First stop band of a dielectric stack of four layers

An infinite stack of period 1 has thicknesses d = 0.1, 0.4, 0.1 and 0.4 and permittivities ε = 12, 2.25, 12 and 16. Let ν be the period over the vacuum wavelength, and λ = (2πν)². At normal incidence −(p u′)′ = λ w u, with p = 1 and w = ε. Bound the edges ν₁ and ν₂ of the first gap.

Bounds are rounded outwards (lower ones down, upper ones up). Percentages come from the printed numbers, and those after “at least” are rounded down.

The edges are the two lowest antiperiodic eigenvalues λⱼ = 1/xⱼ, and by Hadamard's theorem the period's transfer matrix has (2 + tr T)/4 = Π(1 − λxⱼ). A layer with r = d/p, m = wd and φ² = λrm multiplies (u, pu′) by [[cos φ, r sin φ/φ], [−λm sin φ/φ, cos φ]]. The running product T is a power series with exact rational coefficients, shown here cut short and rounded:

through layer | r | m | T₁₁ | T₁₂ | T₂₁ | T₂₂
1 | 0.1 | 1.2 | 1 − 0.06λ + 0.0006λ² | 0.1 − 0.002λ | −1.2λ + 0.024λ² | 1 − 0.06λ + 0.0006λ²
2 | 0.4 | 0.9 | 1 − 0.72λ + 0.0552λ² | 0.5 − 0.068λ | −2.1λ + 0.348λ² | 1 − 0.33λ + 0.024λ²
3 | 0.1 | 1.2 | 1 − 0.99λ + 0.138λ² | 0.6 − 0.133λ | −3.3λ + 1.362λ² | 1 − 0.99λ + 0.138λ²
4 | 0.4 | 6.4 | 1 − 3.59λ + 2.7863λ² | 1 − 1.4677λ | −9.7λ + 14.653λ² | 1 − 6.11λ + 4.1679λ²

The full, unrounded product has
(2 + tr T)/4 ≈ 1 − 2.425 λ + 1.73853 λ² − 0.487253 λ³ + 0.0727820 λ⁴ − 0.00675897 λ⁵ + …

The xⱼ are the Green's operator's eigenvalues, all positive, and Newton's identities give its traces sₙ = Σ xⱼⁿ:
s₁ = Σr Σm/4 = 1×9.7/4 = 2.425
s₂ ≈ 2.425 s₁ − 1.73853 × 2 ≈ 2.40357
s₃ ≈ 2.425 s₂ − 1.73853 s₁ + 0.487253 × 3 ≈ 3.07448
s₄ ≈ 2.425 s₃ − 1.73853 s₂ + 0.487253 s₁ − 0.0727820 × 4 ≈ 4.16740
s₅ ≈ 2.425 s₄ − 1.73853 s₃ + 0.487253 s₂ − 0.0727820 s₁ + 0.00675897 × 5 ≈ 5.78931

Since x₁ ≤ s₁, ν₁ ≥ 0.102 (Lyapunov, Krein). The ratio sₙ/sₙ₋₁ bounds x₁ from below, being a weighted mean of the xⱼ. Likewise the roots of (s₃ − xs₂)(s₅ − xs₄) = (s₄ − xs₃)² are Ritz values, and bound x₁ and x₂ from below. From these s₂ to s₅, x² − 1.9539x + 0.76549 ≈ 0, so x₁ ≥ 1.4116 and x₂ ≥ 0.542. Each leaves less of s₅ for the other: x₁⁵ + x₂⁵ ≤ s₅, with x₂ ≤ x₁, gives x₁ ≤ 1.4185 and x₂ ≤ 0.714. The exact traces confirm all four. Without rounding, in terms of ν = 1/(2π√x), and ending at other traces, against a true gap of about 0.06952 (uncertified, from the roots of 2 + tr T):

last trace | ν₁ | ν₂ | share of the gap proved
1 | ≥ 0.102 | ≥ 0.144 | none
2 | [0.127, 0.160] | ≥ 0.152 | none
3 | [0.1319, 0.1408] | ≥ 0.159 | 26.2%
4 | [0.1331, 0.1359] | [0.169, 0.322] | 47.6%
5 | [0.13363, 0.13396] | [0.188, 0.217] | 77.7%
6 | [0.133717, 0.133742] | [0.1999, 0.2051] | 95.2%
7 | [0.1337248, 0.1337265] | [0.20268, 0.20353] | 99.2%
8 | [0.1337253, 0.1337255] | [0.20315, 0.20330] | 99.9%
9 | [0.1337253, 0.1337255] | [0.203232, 0.203255] | 99.98%

Nine traces take 30 ms and forbid 0.1337255 < ν < 0.203232, a band 41% as wide as its central frequency. By their upper bounds, the two edges supply at least 58% and 25% of s₁, and 92% and 7.4% of s₃. The travel time is Σ√(rm) ≈ 0.346 + 0.600 + 0.346 + 1.60, so Bragg's condition gives ν ≈ 0.173, inside the gap.